Temple and Schur bounds for Cu₂Fe₂ as a butterfly

Sites 1, 2 are Cu²⁺ (s = 1/2); sites 3, 4 are Fe³⁺ (s = 5/2). H = Σ J Sᵢ·Sⱼ over 5 bonds (model values, cm⁻¹):
J = 80 on 1–3
J = 60 on 1–2, 2–3, 2–4
J = 50 on 1–4
Bound E(S), the lowest energy of total spin S, and find the ground state's spin.

Bounds are rounded outwards (lower ones down, upper ones up), and the terms of Schur's sum are rounded up. Errors and differences come from the printed numbers.

With S(…) summing spins, H is H₀ = 50 S₁·S(3,4) + 60 S(1,3,4)·S₂ plus V = 30 S₁·S₃. If S(3,4) and S(1,3,4) have spins a and b, H₀ has Kambe's levels ε = −25 a(a+1) − 5 b(b+1) + 30 S(S+1) − 41.25. Also 30 S₁·S₃ ≥ −30×(1/2)×(5/2 + 1) = −52.5.

By Weyl, a sector's nth level is at least its nth ε − 52.5; ρ is this bound for n = 2. Its first Kambe state has ⟨H⟩ = η ≥ E, where each bond of V adds J × projection factors × the dot product of the groups it joins. V's squared elements w to other states follow from 6j symbols, and only nonzero ones are listed. Temple gives E ≥ η − Σw/(ρ − η) if η < ρ. The Schur complement gives E ≥ L if L < ρ and Σ w/(ε − 52.5 − L) ≤ η − L.

S = 4, 4 multiplets: (a, b) = (5, 9/2) at ε = −315, (4, 9/2) at −65, (4, 7/2) at −20, (3, 7/2) at 180.
  η = −315 + 30×(1/2)×(−3) = −360, and ρ = −117.5.
  To (4, 9/2) at −65: w = 30²×11/16 = 618.75
  Temple: E ≥ −360 − 618.75/242.5 ≥ −362.56.
  Schur: L = −362.53 works, as 618.75/245.03 ≤ 2.526 ≤ 2.53.

S = 3, 4 multiplets: (a, b) = (4, 7/2) at ε = −260, (3, 7/2) at −60, (3, 5/2) at −25, (2, 5/2) at 125.
  η = −260 + 30×(1/2)×(−5/2) = −297.5, and ρ = −112.5.
  To (3, 7/2) at −60: w = 30²×5/4 = 1125
  Temple: E ≥ −297.5 − 1125/185 ≥ −303.59.
  Schur: L = −303.4 works, as 1125/190.9 ≤ 5.894 ≤ 5.9.

Diagonalization certifies −361.89283 ≤ E(4) ≤ −361.89282. Errors from that upper end, relative to η − E ≈ −360 + 361.89282 = 1.89282, with Schur and Ritz keeping the lowest Kambe states exactly:
  Weyl: ≥ −367.5 (296%)
  Temple: ≥ −362.56 (35%)
  1 state: ≥ −362.53 (34%), ≤ −360 (100%)
  2 states: ≥ −361.89283 (<0.01%), ≤ −361.89282 (<0.01%)
Second-order perturbation theory, −360 − 618.75/250 ≈ −362.48, is too low by 31% of η − E.

For other spins Weyl gives E(2) ≥ −257.5 from (3, 5/2), E(1) ≥ −202.5 from (2, 3/2), E(0) ≥ −147.5 from (1, 1/2), and no less for the rest. So S = 4 is lowest, by between −303.4 + 361.89282 = 58.49282 and −297.5 + 361.89283 = 64.39283 cm⁻¹.